A sum of squares for two coupled anharmonic coordinates

(a) A particle in two dimensions has H = −∇² + V with V = x⁴/4 + x²y²/2 + 9y⁴ + 4xy (ħ²/2m = 1). E₀ is its lowest energy. Enclose E₀ between a sum of squares and a Gaussian.
(b) As in (a), with V = x⁴/2 + x²y²/2 + 9y⁴ + 4xy.
(c) As in (a), with V = 2x⁴ + x²y²/2 + 9y⁴ + 4xy.

Bounds are rounded outwards (lower ones down, upper ones up). Gaps and percentages come from the rounded numbers as printed.

(a) For any real vector field W, H = ΣAᵢ†Aᵢ + U with Aᵢ = ∂ᵢ + Wᵢ and U = V + div W − |W|². So E₀ ≥ min U.

W = (x/2, y/2) has div W = 1 and |W|² = x²/4 + y²/4, so
  U = x⁴/4 + x²y²/2 + 9y⁴ − x²/4 + 4xy − y²/4 + 1
    = (1/4)(x² − 3y² − 3/2)² + (27/4)(y² − 1/3)² + 2(xy + 1/2)² + (1/2)(x + 2y)² − 13/16
and E₀ ≥ −13/16 > −0.82.

W = (0, 2y) has div W = 2 and |W|² = 4y², so
  U = x⁴/4 + x²y²/2 + 9y⁴ + 4xy − 4y² + 2
    = (1/4)(x² − 3y²)² + (27/4)(y² − 8/27)² + 2(xy + 1)² − 16/27
and E₀ ≥ −16/27 > −0.60.

W = (2x/3 + 2y/3, 2x/3 + 7y/3) has div W = 3 and |W|² = 8x²/9 + 4xy + 53y²/9, so
  U = x⁴/4 + x²y²/2 + 9y⁴ − 8x²/9 − 53y²/9 + 3
    = (1/4)(x² + y² − 16/9)² + (35/4)(y² − 2/7)² + 848/567
and E₀ ≥ 848/567 > 1.49.

Upper bound. Let ψ² be Gaussian with covariance C = [[α, κ], [κ, β]] and mean 0, so that its kinetic energy is tr C⁻¹/4. Here ⟨V⟩ = 3α²/4 + αβ/2 + κ² + 27β² + 4κ. With α = 2/3, β = 1/6 and κ = −1/12, E₀ ≤ (2/5 + 8/5) + (1/3 + 1/16 + 3/4 − 1/3) = 45/16 < 2.82.

So 1.49 ≤ E₀ ≤ 2.82, a gap of 35% of the zero-point energy (3.85). Numerically (uncertified) E₀ ≈ 2.707. On the same scale the lower bounds −0.82, −0.60 and 1.49 miss it by 92%, 86% and 32%, and the upper by 2.9%.

(b) W = (x, y) has div W = 2 and |W|² = x² + y², so
  U = x⁴/2 + x²y²/2 + 9y⁴ − x² + 4xy − y² + 2
    = (1/2)(x² − 3y²/2 − 5/4)² + (63/8)(y² − 31/126)² + 2(xy + 3/4)² + (1/4)(x + 2y)² − 193/504
and E₀ ≥ −193/504 > −0.39.

W = (x/2, 3y/2) has div W = 2 and |W|² = x²/4 + 9y²/4, so
  U = x⁴/2 + x²y²/2 + 9y⁴ − x²/4 + 4xy − 9y²/4 + 2
    = (1/2)(x² − y² − 3/4)² + (17/2)(y² − 5/17)² + (3/2)(xy + 2/3)² + (1/2)(x + 2y)² + 517/1632
and E₀ ≥ 517/1632 > 0.31.

W = (2x/3 + 2y/3, 2x/3 + 7y/3) has div W = 3 and |W|² = 8x²/9 + 4xy + 53y²/9, so
  U = x⁴/2 + x²y²/2 + 9y⁴ − 8x²/9 − 53y²/9 + 3
    = (1/2)(x² + y²/2 − 8/9)² + (71/8)(y² − 196/639)² + 377/213
and E₀ ≥ 377/213 > 1.76.

Upper bound. Here ⟨V⟩ = 3α²/2 + αβ/2 + κ² + 27β² + 4κ. With α = 1/2, β = 1/6 and κ = −1/15, E₀ ≤ (75/142 + 225/142) + (3/8 + 83/1800 + 3/4 − 4/15) = 96397/31950 < 3.02.

So 1.76 ≤ E₀ ≤ 3.02, a gap of 33% of the zero-point energy (3.77). Numerically (uncertified) E₀ ≈ 2.926. On the same scale the lower bounds −0.39, 0.31 and 1.76 miss it by 88%, 69% and 31%, and the upper by 2.5%.

(c) W = (x, y) has div W = 2 and |W|² = x² + y², so
  U = 2x⁴ + x²y²/2 + 9y⁴ − x² + 4xy − y² + 2
    = 2(x² − y²/8 − 1/2)² + (287/32)(y² − 68/287)² + (xy + 1/2)² + (x + 3y/2)² + 3y²/4 + 857/1148
and E₀ ≥ 857/1148 > 0.74.

W = (x, 2y) has div W = 3 and |W|² = x² + 4y², so
  U = 2x⁴ + x²y²/2 + 9y⁴ − x² + 4xy − 4y² + 3
    = 2(x² − 3y²/8 − 1/2)² + (279/32)(y² − 92/279)² + 2(xy + 1/2)² + (x + y)² + 587/558
and E₀ ≥ 587/558 > 1.05.

W = (x + 2y/3, 2x/3 + 2y) has div W = 3 and |W|² = 13x²/9 + 4xy + 40y²/9, so
  U = 2x⁴ + x²y²/2 + 9y⁴ − 13x²/9 − 40y²/9 + 3
    = 2(x² + y²/8 − 13/36)² + (287/32)(y² − 614/2583)² + 17299/7749
and E₀ ≥ 17299/7749 > 2.23.

Upper bound. Here ⟨V⟩ = 6α² + αβ/2 + κ² + 27β² + 4κ. With α = 1/3, β = 1/6 and κ = −1/30, E₀ ≤ (75/98 + 75/49) + (2/3 + 13/450 + 3/4 − 2/15) < 3.61.

So 2.23 ≤ E₀ ≤ 3.61, a gap of 35% of the zero-point energy (3.93). Numerically (uncertified) E₀ ≈ 3.480. On the same scale the lower bounds 0.74, 1.05 and 2.23 miss it by 70%, 62% and 32%, and the upper by 3.3%.